Tsirelson's bound for a Bell operator with 5 + 3 observables

Hermitian operators Aᵢ on one system and Bⱼ on another all square to 1. Let E₀ be the least mean of H over all such operators and all states. Does the bound for numbers ±1 still hold?
  (a) H = A₁(3B₁ + 2B₂) + A₂(3B₁ + 2B₂ + B₃) + A₃(2B₂ − B₃) + A₄(2B₂ + B₃) + A₅(B₂ − B₃)
  (b) H = A₁(2B₁ + B₂) + A₂(B₁ + B₂ − B₃) + A₃(B₂ + 2B₃) + A₄(B₂ + 2B₃) + A₅(B₂ − 2B₃)
  (c) H = A₁(B₁ + B₂) + A₂(3B₁ + B₂ + 2B₃) + A₃(B₂ − B₃) + A₄(3B₂ − B₃) + A₅(2B₂ + 3B₃)
  (d) H = A₁(B₁ + 2B₂) + A₂(2B₁ − 2B₂ + 2B₃) + A₃(2B₂ − B₃) + A₄(2B₂ + 2B₃) + A₅(2B₂ + B₃)

Bounds are rounded outwards (lower ones down, upper ones up). Percentages come from the rounded numbers as printed.

(a) Write H = Σ AᵢCᵢ. With numbers ±1, the best A's give −Σ|Cᵢ|, and B₁ = 1 loses nothing. The signs of the B's give Σ|Cᵢ| = 15 for +++, 15 for ++−, 9 for +−+, 5 for +−−. So classically H ≥ −15.

For operators, with braces for anticommutators,
  C₁² = 13 + 6{B₁, B₂}
  C₂² = 14 + 6{B₁, B₂} + 3{B₁, B₃} + 2{B₂, B₃}
  C₃² = 5 − 2{B₂, B₃}
  C₄² = 5 + 2{B₂, B₃}
  C₅² = 2 − {B₂, B₃}
Weights are chosen roughly in proportion to 1/√⟨Cᵢ²⟩ at a numerical minimum of ⟨H⟩. The anticommutators cancel or fit into squares: W = C₁² + C₂² + 2C₃² + 2C₄² + 4C₅² = 55 + 12{B₁, B₂} + 3{B₁, B₃} − 2{B₂, B₃} = 81 − [(−3B₁ + 2B₂ + B₃)² + 6(B₁ − B₂)²] ≤ 81. As ⟨AᵢCᵢ⟩² ≤ ⟨Cᵢ²⟩, Cauchy–Schwarz gives ⟨H⟩² ≤ (1 + 1 + 1/2 + 1/2 + 1/4)·81 = 1053/4, and E₀ ≥ −9√13/2 ≥ −16.2250.

In a singlet, spin components along unit vectors a and b have the mean product −a·b, so an Aᵢ along Cᵢ gives minus its length. With Pauli matrices Z and X, take B₁ = Z, B₂ = Z, B₃ = X. Then
  C₁ = 5Z, of length 5
  C₂ = 5Z + X, of length √26
  C₃ = 2Z − X, of length √5
  C₄ = 2Z + X, of length √5
  C₅ = Z − X, of length √2
and ⟨H⟩ = −5 − √2 − 2√5 − √26 ≤ −15.9853, which breaks the classical bound.

Hence −16.2250 ≤ E₀ ≤ −15.9853, a gap of 24% of the trial state's violation of the classical bound (15.9853 − 15 = 0.9853).

(b) The signs of the B's give Σ|Cᵢ| = 11 for +++, 11 for ++−, 7 for +−+, 9 for +−−. So classically H ≥ −11.

For operators,
  C₁² = 5 + 2{B₁, B₂}
  C₂² = 3 + {B₁, B₂} − {B₁, B₃} − {B₂, B₃}
  C₃² = 5 + 2{B₂, B₃}
  C₄² = 5 + 2{B₂, B₃}
  C₅² = 5 − 2{B₂, B₃}
Then W = 4C₁² + 5C₂² + 5C₃² + 5C₄² + 5C₅² = 110 + 13{B₁, B₂} − 5{B₁, B₃} + 5{B₂, B₃} = 138 − [(1/2)(5B₁ − 5B₂ + 2B₃)² + (1/2)(B₁ − B₂)²] ≤ 138. So ⟨H⟩² ≤ (1/4 + 1/5 + 1/5 + 1/5 + 1/5)·138 = 1449/10, and E₀ ≥ −12.0375.

Take B₁ = Z, B₂ = (4/5)Z + (3/5)X, B₃ = −(3/5)Z + (4/5)X. Then
  C₁ = (14/5)Z + (3/5)X, of length √205/5
  C₂ = (12/5)Z − (1/5)X, of length √145/5
  C₃ = −(2/5)Z + (11/5)X, of length √5
  C₄ = −(2/5)Z + (11/5)X, of length √5
  C₅ = 2Z − X, of length √5
and ⟨H⟩ ≤ −11.9800, which breaks the classical bound.

Hence −12.0375 ≤ E₀ ≤ −11.9800, a gap of 5.9% of the trial state's violation of the classical bound (11.98 − 11 = 0.98).

(c) The signs of the B's give Σ|Cᵢ| = 15 for +++, 11 for ++−, 11 for +−+, 7 for +−−. So classically H ≥ −15.

For operators,
  C₁² = 2 + {B₁, B₂}
  C₂² = 14 + 3{B₁, B₂} + 6{B₁, B₃} + 2{B₂, B₃}
  C₃² = 2 − {B₂, B₃}
  C₄² = 10 − 3{B₂, B₃}
  C₅² = 13 + 6{B₂, B₃}
Then W = 3C₁² + C₂² + 6C₃² + 2C₄² + C₅² = 65 + 6{B₁, B₂} + 6{B₁, B₃} − 4{B₂, B₃} = 82 − [(−3B₁ + 2B₂ + 2B₃)²] ≤ 82. So ⟨H⟩² ≤ (1/3 + 1 + 1/6 + 1/2 + 1)·82 = 246, and E₀ ≥ −√246 ≥ −15.6844.

Take B₁ = Z, B₂ = (12/13)Z + (5/13)X, B₃ = (12/13)Z − (5/13)X. Then
  C₁ = (25/13)Z + (5/13)X, of length 5√26/13
  C₂ = (75/13)Z − (5/13)X, of length 5√226/13
  C₃ = (10/13)X, of length 10/13
  C₄ = (24/13)Z + (20/13)X, of length 4√61/13
  C₅ = (60/13)Z − (5/13)X, of length 5√145/13
and ⟨H⟩ ≤ −15.5469, which breaks the classical bound.

Hence −15.6844 ≤ E₀ ≤ −15.5469, a gap of 25% of the trial state's violation of the classical bound (15.5469 − 15 = 0.5469).

(d) The signs of the B's give Σ|Cᵢ| = 13 for +++, 9 for ++−, 11 for +−+, 11 for +−−. So classically H ≥ −13.

For operators,
  C₁² = 5 + 2{B₁, B₂}
  C₂² = 12 − 4{B₁, B₂} + 4{B₁, B₃} − 4{B₂, B₃}
  C₃² = 5 − 2{B₂, B₃}
  C₄² = 8 + 4{B₂, B₃}
  C₅² = 5 + 2{B₂, B₃}
Then W = 5C₁² + 3C₂² + 6C₃² + 4C₄² + 5C₅² = 148 − 2{B₁, B₂} + 12{B₁, B₃} + 2{B₂, B₃} = 173 − [(2B₁ + B₂ − 2B₃)² + 8(B₁ − B₃)²] ≤ 173. So ⟨H⟩² ≤ (1/5 + 1/3 + 1/6 + 1/4 + 1/5)·173 = 3979/20, and E₀ ≥ −14.1050.

Take B₁ = Z, B₂ = X, B₃ = Z. Then
  C₁ = Z + 2X, of length √5
  C₂ = 4Z − 2X, of length 2√5
  C₃ = −Z + 2X, of length √5
  C₄ = 2Z + 2X, of length 2√2
  C₅ = Z + 2X, of length √5
and ⟨H⟩ = −2√2 − 5√5 ≤ −14.0087, which breaks the classical bound.

Hence −14.1050 ≤ E₀ ≤ −14.0087, a gap of 9.5% of the trial state's violation of the classical bound (14.0087 − 13 = 1.0087).